Temple's inequality by Wick ordering in two dimensions

(a) A particle in two dimensions has H = −∇² + V with V = x⁴/10 + x³y/2 + 2x²y² + y⁴ + x² + y² (ħ²/2m = 1). E₀ is its lowest energy. Enclose E₀ from the mean and variance of H in a Gaussian.
(b) As in (a), with V = x⁴/4 + x³y/2 + 2x²y² + y⁴ + x² + y².
(c) As in (a), with V = x⁴ + x³y/2 + 2x²y² + y⁴ + x² + y².

Bounds are rounded outwards (lower ones down, upper ones up), and energy variances are rounded up. Gaps and percentages come from the rounded numbers as printed.

(a) The ground state is unchanged by every reversal of coordinates that keeps V; let E₁ be the next such level. With V₀ = 25x²/16 + 49y²/16,
  V − V₀ = (1/10)(x² + 5xy/2 + 5y²/3 − 45/16)² + (13/18)(−15xy/26 + y² − 81/104)² + (125/156)(xy + 189/400)² − 7209/5120
V₀'s first such excited state is the one that grows as x² times its Gaussian, at 5/4 + 7/4 + 5/2 + 5/2 = 8, so E₁ ≥ 8 − 7209/5120 > 13/2 = ρ. If E₁ ≥ ρ, then (H − E₀)(H − ρ) ≥ 0, so a state of mean energy η < ρ and variance σ² gives Temple's bounds η − σ²/(ρ − η) ≤ E₀ ≤ η.

If a Gaussian φ² gives x the variance α, the Wick powers :x²: = x² − α, :x³: = x³ − 3αx and :x⁴: = x⁴ − 6αx² + 3α² are orthogonal, with ⟨(:xⁿ:)²⟩ = n!αⁿ. Mixed powers are their products. In them, the constant term of Hφ/φ is η and the rest gives σ².

Take φ = e^(−x²/2 − y²), with variances (1/2, 1/4). Then
  Hφ/φ = x⁴/10 + x³y/2 + 2x²y² + y⁴ − 3y² + 3
    = (1/10):x⁴: + (1/2):x³y: + 2:x²y²: + :y⁴: + (4/5):x²: + (3/4):xy: − (1/2):y²: + 221/80
  σ² = (1/10)²(3/2) + (1/2)²(3/16) + 2²(1/16) + (3/32) + (4/5)²(1/2) + (3/4)²(1/8) + (1/2)²(1/8) ≤ 0.828
with 39% of that from :x²:. So η = 221/80 and E₀ ≥ 221/80 − 0.828/(13/2 − 221/80) = 13213/5200 > 2.540.

Take φ = e^(−2x²/3 − y²), with variances (3/8, 1/4). Then
  Hφ/φ = x⁴/10 + x³y/2 + 2x²y² + y⁴ − 7x²/9 − 3y² + 10/3
    = (1/10):x⁴: + (1/2):x³y: + 2:x²y²: + :y⁴: − (19/360):x²: + (9/16):xy: − (3/4):y²: + 5201/1920
  σ² = (1/10)²(243/512) + (1/2)²(81/1024) + 2²(9/256) + (3/32) + (19/360)²(9/32) + (9/16)²(3/32) + (3/4)²(1/8) ≤ 0.36
with 39% of that from :x²y²:. So η = 5201/1920 and E₀ ≥ 5201/1920 − 0.36/(13/2 − 5201/1920) > 2.613.

So 2.613 ≤ E₀ ≤ 2.709, a gap of 3.6% of the zero-point energy. Numerically (uncertified) E₀ ≈ 2.6784. On the same scale the lower bounds 2.540 and 2.613 miss it by 5.2% and 2.4%, and the upper bounds 2.763 and 2.709 by 3.2% and 1.1%.

(b) With V₀ = 9x²/4 + 4y²,
  V − V₀ = (1/4)(x² + xy + 4y²/3 − 5/2)² + (5/9)(−3xy/5 + y² − 6/5)² + (53/60)(xy + 27/106)² − 513/212
V₀'s first such excited state is the one that grows as x² times its Gaussian, at 3/2 + 2 + 3 + 3 = 19/2, so E₁ ≥ 19/2 − 513/212 > 7 = ρ.

Take φ = e^(−x² − y²), with variances (1/4, 1/4). Then
  Hφ/φ = x⁴/4 + x³y/2 + 2x²y² + y⁴ − 3x² − 3y² + 4
    = (1/4):x⁴: + (1/2):x³y: + 2:x²y²: + :y⁴: − (17/8):x²: + (3/8):xy: − :y²: + 183/64
  σ² = (1/4)²(3/32) + (1/2)²(3/128) + 2²(1/64) + (3/32) + (17/8)²(1/8) + (3/8)²(1/16) + (1/8) ≤ 0.867
with 65% of that from :x²:. So η = 183/64 and E₀ ≥ 183/64 − 0.867/(7 − 183/64) > 2.649.

Take φ = e^(−3x²/4 − y²), with variances (1/3, 1/4). Then
  Hφ/φ = x⁴/4 + x³y/2 + 2x²y² + y⁴ − 5x²/4 − 3y² + 7/2
    = (1/4):x⁴: + (1/2):x³y: + 2:x²y²: + :y⁴: − (1/4):x²: + (1/2):xy: − (5/6):y²: + 133/48
  σ² = (1/4)²(8/27) + (1/2)²(1/18) + 2²(1/36) + (3/32) + (1/4)²(2/9) + (1/2)²(1/12) + (5/6)²(1/8) ≤ 0.359
with 31% of that from :x²y²:. So η = 133/48 and E₀ ≥ 133/48 − 0.359/(7 − 133/48) > 2.685.

So 2.685 ≤ E₀ ≤ 2.771, a gap of 3.1% of the zero-point energy. Numerically (uncertified) E₀ ≈ 2.7385. On the same scale the lower bounds 2.649 and 2.685 miss it by 3.3% and 2.0%, and the upper bounds 2.860 and 2.771 by 4.4% and 1.2%.

(c) With V₀ = 4x² + 4y²,
  V − V₀ = (x² + xy/4 + y²/2 − 3/2)² + (3/4)(−xy/6 + y² − 1)² + (11/12)(xy + 3/11)² − 135/44
V₀'s first such excited state is the one that grows as x² times its Gaussian, at 2 + 2 + 4 + 4 = 12, so E₁ ≥ 12 − 135/44 > 89/10 = ρ.

Take φ = e^(−x² − y²), with variances (1/4, 1/4). Then
  Hφ/φ = x⁴ + x³y/2 + 2x²y² + y⁴ − 3x² − 3y² + 4
    = :x⁴: + (1/2):x³y: + 2:x²y²: + :y⁴: − :x²: + (3/8):xy: − :y²: + 3
  σ² = (3/32) + (1/2)²(3/128) + 2²(1/64) + (3/32) + (1/8) + (3/8)²(1/16) + (1/8) ≤ 0.515
with 24% of that from :x²:. So η = 3 and E₀ ≥ 3 − 0.515/(89/10 − 3) = 3437/1180 > 2.912.

So 2.912 ≤ E₀ ≤ 3.000, a gap of 3.0% of the zero-point energy. Numerically (uncertified) E₀ ≈ 2.9503. On the same scale the lower bound misses it by 1.3%, and the upper by 1.7%.